Handy–Bessis bounds for the potential −2/r + 0.5r³ + r⁴ (three dimensions, ℓ = 2)

A particle in three dimensions has H = p² + V(r), with V = −2/r + 0.5r³ + r⁴ and ħ = 2m = 1. Its angular momentum is ℓ = 2. Bound the lowest level of this sector, E₀.

Bounds, including derived ones, are rounded outwards (lower ones down, upper ones up). Widths come from the printed numbers.

The reduced radial function u obeys −u″ + Uu = Eu, with U = 6r⁻² − 2r⁻¹ + 0.5r³ + r⁴, and vanishes at the origin like r³. The lowest state has no node, so μₜ = ∫rᵗ Gu dr, with G = r³, are the moments of a positive measure. For a test function Gh, (H − E)Gh = GR with
  R = −h″ − 6r⁻¹h′ + (r⁴ + 0.5r³ − 2r⁻¹ − E)h.
At E = E₀, ∫GRu dr = 0. Taking h = rᵗ gives
  μₜ₊₄ + 0.5μₜ₊₃ − Eμₜ − 2μₜ₋₁ − t(t + 5)μₜ₋₂ = 0
With μ₀ = 1, in terms of E, μ₁, μ₋₁, μ₂ and μ₃,
  μ₄ = E + 2μ₋₁ − 0.5μ₃
  μ₅ = 2 − 0.5E + Eμ₁ + 5μ₋₁ + 0.25μ₃
  μ₆ = 13 + 0.25E + 2μ₁ − 0.5Eμ₁ − 2.5μ₋₁ + Eμ₂ − 0.125μ₃
  μ₇ = (−104 − 2E + 368μ₁ + 4Eμ₁ + 20μ₋₁ + 32μ₂ − 8Eμ₂ + μ₃ + 16Eμ₃)/16

Their Hankel matrix must be positive, also when weighted by r⁻¹. For instance,
  μ₂μ₄ − μ₃² = Eμ₂ − 0.5μ₂μ₃ + 2μ₂μ₋₁ − μ₃² ≥ 0
  μ₃μ₅ − μ₄² = −E² + 2μ₃ + 0.5Eμ₃ − 4Eμ₋₁ + Eμ₁μ₃ + 7μ₃μ₋₁ − 4μ₋₁² ≥ 0
Where that fails, some h has R > 0, which the integral above forbids at E₀. At E = 7,
  h = r² − 4r + 4.2
  h′ = 2r − 4
  h″ = 2
  R = r⁶ − 3.5r⁵ + 2.2r⁴ + 2.1r³ − 7r² + 26r − 35.4 + 15.6r⁻¹
R is positive for r > 0, with minimum 0.36 at r ≈ 1.95. As h > 0 too, the local energy E + R/h exceeds E, and E₀ > 7 (Barta).
At E = 15,
  h = r⁴ − 6r³ + 10r² + 0.8r − 9.55
  h′ = 4r³ − 18r² + 20r + 0.8
  h″ = 12r² − 36r + 20
  R = r⁸ − 5.5r⁷ + 7r⁶ + 5.8r⁵ − 24.15r⁴ + 83.225r³ − 174r² + 112r + 1.65 + 14.3r⁻¹
R is positive for r > 0, with minimum 0.17 at r ≈ 1.70. Here h changes sign at r ≈ 1.95. Kept only where h < 0, so that hR < 0, the test function is a trial state of energy below E, so E₀ < 15.
The table has the best bounds found as more moments are used, each with an exactly checked h. Diagonalization guides the search for E. The interval's width is relative to the first excitation energy in this sector, E₁ − E₀ ≈ 10.4.

moments up to | matrix size | E₀ | width | seconds
r⁴ | 3 | none | — | 0.02
r⁶ | 4 | ≥ 7.8 | — | 0.03
r⁸ | 5 | [9.3, 13.6] | 0.41 | 0.05
r¹⁰ | 6 | [9.88, 10.36] | 0.046 | 0.05
r¹² | 7 | [10.176, 10.28] | 0.010 | 0.07
r¹⁴ | 8 | [10.180, 10.2003] | 0.0020 | 0.08
r¹⁶ | 9 | [10.1964, 10.2002] | 3.7×10⁻⁴ | 0.1
r²⁰ | 11 | [10.197018, 10.19715] | 1.3×10⁻⁵ | 0.1
r²⁴ | 13 | [10.1970445, 10.1970484] | 3.8×10⁻⁷ | 0.2
r²⁸ | 15 | [10.1970457, 10.1970459] | 1.9×10⁻⁸ | 0.3

With moments up to r¹⁰: without the matrix weighted by r⁻¹, only E₀ ≥ 5.9 is found. Any positive factor may multiply both the measure and the test function, which changes the recursion. With moments up to r¹⁰, and factors scaled to the diagonalized state's size:

factor | E₀ | width
exp(−r) | [10.12, 10.58] | 0.044
exp(−3r) | [10.00, 10.32] | 0.031
exp(−8r) | [9.94, 12.3] | 0.23
exp(−0.5r²) | [10.171, 10.244] | 0.0070
exp(−r²) | [10.187, 10.211] | 0.0023
exp(−3r²) | [−104.0, 11.9] | 11

With the factor exp(−r²),
  R = −h″ + (4r − 6r⁻¹)h′ + (r⁴ + 0.5r³ − 4r² + 14 − 2r⁻¹ − E)h
  μₜ₊₄ + 0.5μₜ₊₃ − 4μₜ₊₂ + [2(2t + 7) − E]μₜ − 2μₜ₋₁ − t(t + 5)μₜ₋₂ = 0
At E = 10.1,
  h = r⁴ − 5.8r³ + 10r² − 7.9r + 10.7
  h′ = 4r³ − 17.4r² + 20r − 7.9
  h″ = 12r² − 34.8r + 20
  R = r⁸ − 5.3r⁷ + 3.1r⁶ + 20.3r⁵ − 13.35r⁴ − 57.27r³ + 51.8r² + 56.79r − 82.47 + 26r⁻¹
R is positive for r > 0, with minimum 0.11 at r ≈ 1.39. Also h > 0, so E₀ > 10.1.
At E = 10.4,
  h = r⁴ + 100r³ − 200r² + 200r − 630
  h′ = 4r³ + 300r² − 400r + 200
  h″ = 12r² + 600r − 400
  R = r⁸ + 100.5r⁷ − 154r⁶ − 300r⁵ + 289.6r⁴ + 443r³ − 36r² − 480r + 132 + 60r⁻¹
R is positive for r > 0, with minimum 25 at r ≈ 0.727. Here h changes sign at r ≈ 2.28, so E₀ < 10.4.

moments up to | E₀ with this factor | width | seconds
r⁴ | none | — | 0.02
r⁶ | [9.3, 10.47] | 0.11 | 0.04
r⁸ | [10.13, 10.33] | 0.019 | 0.05
r¹⁰ | [10.187, 10.211] | 0.0023 | 0.06
r¹² | [10.1947, 10.1978] | 3.0×10⁻⁴ | 0.07
r¹⁴ | [10.197003, 10.19737] | 3.5×10⁻⁵ | 0.1
r¹⁶ | [10.197007, 10.197052] | 4.3×10⁻⁶ | 0.1
r²⁰ | [10.1970455, 10.1970461] | 5.8×10⁻⁸ | 0.2

Together, these bounds put E₀ in [10.1970457, 10.1970459].

Perturbation theory about the Coulomb potential −18/r, whose lowest state is r³ exp(−3r), multiplies that state by 1 + h₁ + h₂ + …, with
  h₁ = (1920r − 260r² − 130r³ − 65r⁴ − 24r⁵)/720
  h₂ = (746125100r² − 132550250r³ − 40613125r⁴ − 10255980r⁵ + 3357060r⁶ + 8875620r⁷ + 2733885r⁸ + 690480r⁹ + 108864r¹⁰)/195955200
Its partial sums, of the terms as rounded, compare with the best bounds on E₀ as follows.

order | energy term | sum | (sum − nearer bound)/(E₁ − E₀)
0 and 1 | 217/18 ≈ 12.06 | 12.06 | 0.18
2 | ≈ −10.64 | 1.42 | −0.84
3 | ≈ 184.89 | 186.31 | 17

Let E* be the lowest level for ℓ = 3. With test functions r⁴ exp(−r²) h,
  R = −h″ + (4r − 8r⁻¹)h′ + (r⁴ + 0.5r³ − 4r² + 18 − 2r⁻¹ − E)h
  μₜ₊₄ + 0.5μₜ₊₃ − 4μₜ₊₂ + [2(2t + 9) − E]μₜ − 2μₜ₋₁ − t(t + 7)μₜ₋₂ = 0
  μ₄ = −18 + E + 2μ₋₁ + 4μ₂ − 0.5μ₃
  μ₅ = 11 − 0.5E − 22μ₁ + Eμ₁ + 7μ₋₁ − 2μ₂ + 4.25μ₃
  μ₆ = −59.5 + 4.25E + 13μ₁ − 0.5Eμ₁ + 4.5μ₋₁ − 9μ₂ + Eμ₂ − 4.125μ₃
At E = 14.78,
  h = r⁴ − 5.6r³ + 9.8r² − 8.2r + 8.83
  h′ = 4r³ − 16.8r² + 19.6r − 8.2
  h″ = 12r² − 33.6r + 19.6
  R = r⁸ − 5.1r⁷ + 3r⁶ + 19.1r⁵ − 15.25r⁴ − 50.017r³ + 41.836r² + 89.196r − 131.5674 + 47.94r⁻¹
R is positive for r > 0, with minimum 0.0093 at r ≈ 1.48. Also h > 0, so E* > 14.78.
At E = 15.1,
  h = r² − 1.5r − 2.1
  h′ = 2r − 1.5
  h″ = 2
  R = r⁶ − r⁵ − 6.85r⁴ + 4.95r³ + 19.3r² − 12.35r − 21.09 + 16.2r⁻¹
R is positive for r > 0, with minimum 0.12 at r ≈ 1.06. Here h changes sign at r ≈ 2.38, so E* < 15.1.
Moments up to r²⁰ put E* in [14.8247775, 14.8247783], and E* − E₀ in [4.6277316, 4.6277326].